Intermediate Hamiltonians for a hollow exponential well

In the continuum in three dimensions, H = −∇² + V(r) (ħ = 1, mass ½), with V(r) = −8r e^(−r). Bound the lowest level E with ℓ = 0 and with ℓ = 1, by splitting off a solvable Coulomb Hamiltonian H₀ and projecting the rest on N functions. Errors, in brackets, are relative to the binding energy.

Bounds are rounded outwards (lower ones down, upper ones up), and the Sturmians' κ and Z in the safe direction. Errors come from the printed numbers.

Write H = H₀ + W with W > 0. By Cauchy–Schwarz, W ≥ Σ|i⟩(B⁻¹)ᵢⱼ⟨j| for any N functions, where Bᵢⱼ = ⟨i|1/W|j⟩. Bazley takes H₀'s lowest eigenstates, so the levels are bounded below by those of an N×N matrix, but capped at the first level of H₀ that is left out. Ritz's upper bound uses ⟨i|W|j⟩ in place of B⁻¹. Integrals and eigenvalues are enclosed in interval arithmetic, and errors are measured from the middle of a validated node count's interval. The tables give that matrix's lowest eigenvalue, the cap, and the resulting bounds.

For ℓ = 0, −1.6766620 < E < −1.6766619, and the next level is between −0.2488 and −0.2487. The base potential −4.7/r leaves W = 4.7/r − 8r e^(−r). H₀'s levels begin −5.5225, −1.380625 and −2209/3600, and its first two reduced radial functions are r e^(−47r/20) and (1 − 47r/40)r e^(−47r/40). In the first, ⟨1/W⟩ ≈ 0.385614, whose inverse 2.59327 replaces ⟨W⟩ ≈ 8.68449. For N = 2, with normalized functions, B ≈ [[0.3856143, −0.4985587], [−0.4985587, 3.170832]] and B⁻¹ ≈ [[3.25495, 0.511785], [0.511785, 0.395844]].
N | matrix's lowest | cap | lower | Ritz | lower, next level
1 | −2.929 | −1.380625 | −2.93 (75%) | 3.17 (289%) | −1.39 (459%)
2 | −2.447 | −2209/3600 | −2.45 (46%) | −1.47 (12%) | −0.806 (224%)
3 | −2.347 | −2209/6400 | −2.35 (40%) | −1.52 (9.3%) | −0.805 (224%)
4 | −2.309 | −0.2209 | −2.31 (38%) | −1.54 (8.2%) | −0.804 (223%)
6 | −2.2805 | −0.112704 | −2.29 (37%) | −1.55 (7.6%) | −0.802 (222%)

The deeper base −18/r, tuned for N = 6, has the levels −81, −81/4 and −9. In its lowest state, ⟨1/W⟩ ≈ 0.00944954, whose inverse 105.825 replaces ⟨W⟩ = 20972034/130321 ≈ 160.926. For N = 2, with normalized functions, B ≈ [[0.00944954, −0.00375711], [−0.00375711, 0.0421943]] and B⁻¹ ≈ [[109.709, 9.76886], [9.76886, 24.5697]].
N | matrix's lowest | cap | lower | Ritz | lower, next level
1 | 24.83 | −81/4 | −20.3 (1110%) | 80.0 (4870%) | −20.3 (8060%)
2 | 0.889 | −9 | −9.00 (437%) | 2.59 (254%) | −9.00 (3520%)
3 | −1.556 | −81/16 | −5.07 (202%) | −1.40 (17%) | −5.07 (1940%)
4 | −1.68647 | −3.24 | −3.24 (93%) | −1.6679 (0.52%) | −3.24 (1200%)
6 | −1.68657 | −81/49 | −1.6866 (0.59%) | −1.6691 (0.45%) | −1.66 (567%)
The cap sets the lower bound on E at N = 1, 2, 3 and 4.

Bound Coulomb states are not complete, but the Sturmians Sₙ, which are r e^(−κr) times Laguerre polynomials orthonormal in the weight 1/r, are. With a base −Z/r, they make H₀ + κ² diagonal, with entries 2κ(n + 1) − Z for n = 0, 1, …. Projecting W on Sₙ/r then proves E ≥ −κ² if that diagonal plus B⁻¹ is positive, and no omitted entry is negative. Any Z ≥ 4.4 keeps W positive, and Z is taken about as large as the omitted entries allow. The Ritz column uses its own κ, at which −κ² is its result. For N = 1, κ = 1.316 and Z = 5.25 give the entries −2.618 and 0.014, and B⁻¹ ≈ 2.62025 lifts the first to 0.0023. For N = 2, κ = 1.2999 and Z = 7.7 give the entries −5.1002, −2.5004 and 0.0994. Then B ≈ [[0.18427085, −0.045376698], [−0.045376698, 0.22529324]], and the sum [[0.609797, 1.15006], [1.15006, 2.16990]] has determinant 0.00056.
N | κ | Z | lower | Sturmian Ritz | time
1 | 1.316 | 5.25 | −1.732 (3.3%) | −1.21 (28%) | 40 ms
2 | 1.2999 | 7.7 | −1.690 (0.80%) | −1.654 (1.4%) | 0.1 s
3 | 1.29567 | 10.3 | −1.6788 (0.13%) | −1.657 (1.2%) | 0.2 s
4 | 1.294945 | 12.9 | −1.67689 (0.014%) | −1.6715 (0.31%) | 0.2 s
6 | 1.294873 | 18 | −1.676697 (0.0021%) | −1.67641 (0.015%) | 0.5 s
From below, three Sturmians beat the best result with six bound states.

For ℓ = 1, −0.827765 < E < −0.827764. With the base −4.7/r, H₀'s levels begin −1.380625, −2209/3600 and −2209/6400, and its first two reduced radial functions are r²e^(−47r/40) and (1 − 47r/120)r²e^(−47r/60). In the first, ⟨1/W⟩ ≈ 2.931545, whose inverse 0.341117 replaces ⟨W⟩ ≈ 0.732958. For N = 2, with normalized functions, B ≈ [[2.931545, 0.1444582], [0.1444582, 1.669957]] and B⁻¹ ≈ [[0.342577, −0.0296344], [−0.0296344, 0.601381]].
N | matrix's lowest | cap | lower | Ritz
1 | −1.0395 | −2209/3600 | −1.040 (26%) | −0.647 (22%)
2 | −1.0389 | −2209/6400 | −1.039 (26%) | −0.679 (18%)
3 | −1.0389 | −0.2209 | −1.039 (26%) | −0.691 (17%)
4 | −1.0389 | −0.153403 | −1.039 (26%) | −0.696 (16%)
6 | −1.0388 | −0.0862891 | −1.039 (26%) | −0.701 (15%)

The deeper base −10/r, tuned for N = 6, has the levels −6.25, −25/9 and −25/16. In its lowest state, ⟨1/W⟩ ≈ 0.148208, whose inverse 6.74727 replaces ⟨W⟩ = 57275/5832 ≈ 9.82082. For N = 2, with normalized functions, B ≈ [[0.148208, −0.0669700], [−0.0669700, 0.388925]] and B⁻¹ ≈ [[7.31656, 1.25986], [1.25986, 2.78813]].
N | matrix's lowest | cap | lower | Ritz
1 | 0.497 | −25/9 | −2.78 (236%) | 3.58 (532%)
2 | −0.827612 | −25/16 | −1.563 (89%) | −0.8250 (0.33%)
3 | −0.828470 | −1 | −1.000 (21%) | −0.82710 (0.080%)
4 | −0.828471 | −25/36 | −0.82848 (0.086%) | −0.82710 (0.080%)
6 | −0.828471 | −25/64 | −0.82848 (0.086%) | −0.82710 (0.080%)
The cap sets the lower bound on E at N = 1, 2 and 3.

With Sturmians, the entries are 2κ(n + 2) − Z. For N = 1, κ = 0.944 and Z = 5.66 give the entries −1.884 and 0.004, and B⁻¹ ≈ 1.88585 lifts the first to 0.0019. For N = 2, κ = 0.9178 and Z = 7.3 give the entries −3.6288, −1.7932 and 0.0424. Then B ≈ [[0.27522172, 0.011055137], [0.011055137, 0.20633410]], and the sum [[0.0124708, −0.195095], [−0.195095, 3.06376]] has determinant 0.00015.
N | κ | Z | lower | Sturmian Ritz | time
1 | 0.944 | 5.66 | −0.892 (7.8%) | −0.748 (9.6%) | 50 ms
2 | 0.9178 | 7.3 | −0.843 (1.8%) | −0.765 (7.6%) | 0.1 s
3 | 0.9112 | 9.1 | −0.8303 (0.31%) | −0.797 (3.7%) | 0.2 s
4 | 0.91029 | 10.9 | −0.82863 (0.10%) | −0.8224 (0.65%) | 0.3 s
6 | 0.90993 | 14.5 | −0.82798 (0.026%) | −0.8264 (0.16%) | 0.5 s
From below, six Sturmians beat the best result with six bound states.